Quantum Max Cut on a graph with 5 vertices and 7 edges, with weights

On 5 qubits, hᵢⱼ = (1 − SWAPᵢⱼ)/2 projects on a singlet. Bound the top eigenvalue λ of Σ w hᵢⱼ over the 7 edges:
w = 3 on 2–5
w = 2 on 2–3, 3–5
w = 1 on 1–2, 1–3, 3–4, 4–5

Bounds are rounded outwards (lower ones down, upper ones up). Percentages come from the printed bounds, and the share of λ that the matching achieves is rounded down.

Any state's score bounds λ from below. A maximum cut, {1,4,5} | {2,3}, misses 2–3, 4–5, and scores 8/2 as a product state. Singlets on the matching 1–3, 2–5 leave 1/4 on the other edges, and score 4 + 7/4 = 5.75.

From above, a star of d edges has Σh ≤ (d+1)/2, so the positive parts of 2⟨h⟩ − 1 form a fractional matching. Its dual, yᵢ + yⱼ ≥ w with y = 2 on {5} and 1 on {2,3} (0 elsewhere), gives λ ≤ (11 + 4)/2 = 7.5.

Squares of Hermitian operators are nonnegative, and expand by h² = h and {hᵢⱼ, hᵢₖ} = (hᵢⱼ + hᵢₖ − hⱼₖ)/2. Images are under (1 4)(2 5).
  (7 − 3(h₁₂ + h₂₃) − 5h₂₅)² = 49 − 21(h₁₂ + h₂₃) − 30h₂₅ − 4.5h₁₃ − 7.5(h₁₅ + h₃₅), weight 11, 2 images
  (7 − 4(h₁₃ + h₃₄) − 2(h₂₃ + h₃₅))² = 49 − 24(h₁₃ + h₃₄) − 14(h₂₃ + h₃₅) − 4(h₁₂ + h₁₅ + h₂₄ + h₄₅) − 8h₁₄ − 2h₂₅, weight 9
  (3 − 2(h₂₃ + h₂₅ + h₃₅))² = 9 − 6(h₂₃ + h₂₅ + h₃₅), weight 16
The weighted sum is ≥ 0, with constant 2×11×49 + 9×49 + 16×9 = 1663. Dropping non-edges, each coefficient of −h should reach 267w:
  1–2, 4–5: 11×21 + 9×4 = 267
  1–3, 3–4: 11×4.5 + 9×24 = 265.5, short by 1.5 each
  2–3, 3–5: 11×21 + 11×7.5 + 9×14 + 16×6 = 535.5
  2–5: 2×11×30 + 9×2 + 16×6 = 774, short by 27
Since h ≤ 1, λ ≤ (1663 + 30)/267 < 6.3409.

Diagonalization certifies 6.11803 ≤ λ ≤ 6.11804. Measured from the lower end, the stars are 23% off and these squares 3.6%. At level k of a hierarchy, a semidefinite program finds the best sum of squares of degree-k polynomials in Paulis or swaps:
  Pauli level 1 (6 moments): λ ≤ 7.3174, 20% off
  swap level 1 (15 moments): λ ≤ 6.1235, 0.089% off
  Pauli level 2 (15 moments): λ ≤ 6.11804, <0.001% off
  swap level 2 (15 moments): λ ≤ 6.11804, <0.001% off

Uncertified ⟨h⟩ at swap level 1 (in brackets, the top eigenstate), for one edge of each symmetry class: 0.38 (0.36) on 1–2, 0.71 (0.72) on 1–3, 0.28 (0.28) on 2–3, 0.94 (0.95) on 2–5. The relaxation puts 4.021 on the 10 pairs within {1…5}, where a total spin ≥ 1/2 allows (5 − 1)(5 + 3)/8 = 4. That constraint alone gives 6.11804, closing over 99% of the gap.

Total spin 5/2 scores 0. For each lower total spin S, the top eigenvalue, and its bound from swap level 1 with ⟨hS²⟩ = S(S+1)⟨h⟩ imposed:
  S = 3/2, irrep [4,1], dimension 5 − 1 = 4: x/2 ≈ 4.570, where x² − 11x + 17 = 0; bound 4.571
  S = 1/2, irrep [3,2], dimension 10 − 5 = 5: x/2 ≈ 6.118, where x² − 20x + 95 = 0; bound 6.119
Only S = 1/2 has a bound reaching λ.

By the printed squares alone, the matching achieves 5.75/6.3409 ≥ 90.6% of λ.